Quantum bond vibrations in a C₁₀H₈²⁺ skeleton with one five-membered ring and one six-membered ring

In a Su–Schrieffer–Heeger model without Coulomb terms, 8 π electrons in all, each of spin ½, move on 10 carbon atoms, bonded along 1–2–3–4–5–6–7–8–9–10–2, 3–8. The one-electron matrix h has −t on each of the 11 bonds, and each t is the coordinate of its own untruncated oscillator, with the potential (t − 1)²/κ and the quantum ω. In units of an unstrained bond's hopping, κ = 0.4 and ω = 0.1. Enclose the ground energy E, counted from the free oscillators' zero-point energy.

Bounds are rounded outwards (lower ones down, upper ones up), and both terms of a bond's energy are rounded so as to lower it. The tables' gaps come from the printed numbers.

At t = 1, det(x + h) = x¹⁰ − 11x⁸ + 40x⁶ − 2x⁵ − 58x⁴ + 6x³ + 31x² − 4x − 4. The occupied Hückel levels are −2.376, −1.627, −1.268, −0.811, which before rounding give −12.163. A Lewis structure that doubles 1–2, 3–8, 4–5, 6–7, at t = 1.4, gives E ≤ −4·2.4 = −9.6.

At any geometry the electrons' energy is at least −tr|X| − 2μ, with X = h − μ, and tr|X| ≤ tr(A + XA⁻¹X)/2 for every matrix A > 0. That is quadratic in the t's, so H lies above a set of softened harmonic oscillators. For μ = 0 and a diagonal A, each atom adds −A/2. A bond gains −ct², with c the mean of 1/A on its two atoms, and its ground energy is −c/(1 − κc) + (ω/2)(√(1 − κc) − 1).
A = 1.9, as in McClelland's bound, gives E ≥ −10·0.95 − 11(0.6667 + 0.0056) = −16.8953. Better, take A = 1.3 on the one atom with one bond, 1.8 on the six atoms with two bonds and 2.2 on the three atoms with three bonds:
one bond of type 1–3: c = 175/286, 1 − κc = 108/143, energy −0.8102 − 0.0066
four bonds of type 2–2: c = 5/9, 1 − κc = 7/9, energy −0.7143 − 0.006
four bonds of type 2–3: c = 50/99, 1 − κc = 79/99, energy −0.633 − 0.0054
two bonds of type 3–3: c = 5/11, 1 − κc = 9/11, energy −0.5556 − 0.0048
So E ≥ −(1·1.3 + 6·1.8 + 3·2.2)/2 − 1·0.8168 − 4·0.7203 − 4·0.6384 − 2·0.5604 = −16.7224.

From above, relaxing the bonds to t = 1 + κp, with p the bond order, moves the levels to −2.87, −2.02, −1.55, −1.07, at an elastic cost of 1.443. From the unrounded levels, that determinant gives E ≤ −13.591, and mixing in states with one phonon and one electron–hole pair gives E ≤ −13.624 (20 ms). The unrounded levels' HOMO–LUMO gap goes from 0.225 to 0.431. The tables give upper minus lower bound relative to the upper bound's gain over Hückel, here 1.461. The choice A = |X|, with μ at the Fermi level, makes the inequality exact at one geometry. At the relaxed one its diagonal is 1.26, 1.98, 1.87, 1.66, 1.65, 1.69, 1.62, 1.94, 1.55, 1.53. The first two rows are worked above, and each later bound is a separate certificate with a full matrix A.
A | E ≥ | gap
a number | −16.8953 | 224%
by number of bonds | −16.7224 | 212%
|X| with every t ≈ 1.22 | no bound: the oscillators are unstable | undefined
|X| at the relaxed geometry | −13.786 | 11%
optimized (8 ms) | −13.769 | 9.9%

At the relaxed geometry the comparison potential touches the true one and is convex, so for classical nuclei that geometry is the global minimum (to 10⁻⁶ in energy). The optimized A leaves frequencies of 0.51, 0.57, 0.61, 0.63, 0.68, 0.72, 0.73, 0.76, 0.82, 0.84, 0.87 times ω. Against the determinant it loses 0.178, 7.9% of that in the potential's minimum and 92.1% in zero-point energy, while the phonon admixture gains 0.033. Uncertified:
bonds | Hückel p | relaxed t | mean t in the lower bound
1–2 | 0.63 | 1.27 | 1.27
2–3 | 0.30 | 1.10 | 1.12
2–10 | 0.64 | 1.25 | 1.23
3–4 | 0.72 | 1.30 | 1.28
3–8 | 0.50 | 1.18 | 1.17
4–5 | 0.49 | 1.20 | 1.21
5–6 | 0.69 | 1.27 | 1.26
6–7 | 0.63 | 1.27 | 1.26
7–8 | 0.48 | 1.18 | 1.20
8–9 | 0.60 | 1.26 | 1.24
9–10 | 0.40 | 1.14 | 1.17

one change | range of relaxed t | E ≥, relaxed A | E ≥, optimized A | E ≤ | gap
ω = 0.03 | as above | −13.650 | −13.648 | −13.601 | 3.3%
ω = 0.3 | as above | −14.176 | −14.060 | −13.675 | 25%
ω = 0.5 | as above | −14.565 | −14.309 | −13.716 | 38%
ω = 1 | as above | −15.538 | −14.844 | −13.792 | 65%
κ = 0.1 | 1.03 to 1.07 | −12.577 | −12.574 | −12.527 | 13%
κ = 0.2 | 1.06 to 1.15 | −12.983 | −12.975 | −12.892 | 11%
κ = 0.3 | 1.08 to 1.23 | −13.386 | −13.373 | −13.257 | 11%
κ = 1.2 | 1.25 to 1.95 | unstable | −16.949 | −16.585 | 8.2%
κ = 1.5 | 1.29 to 2.20 | unstable | −18.177 | −17.708 | 8.5%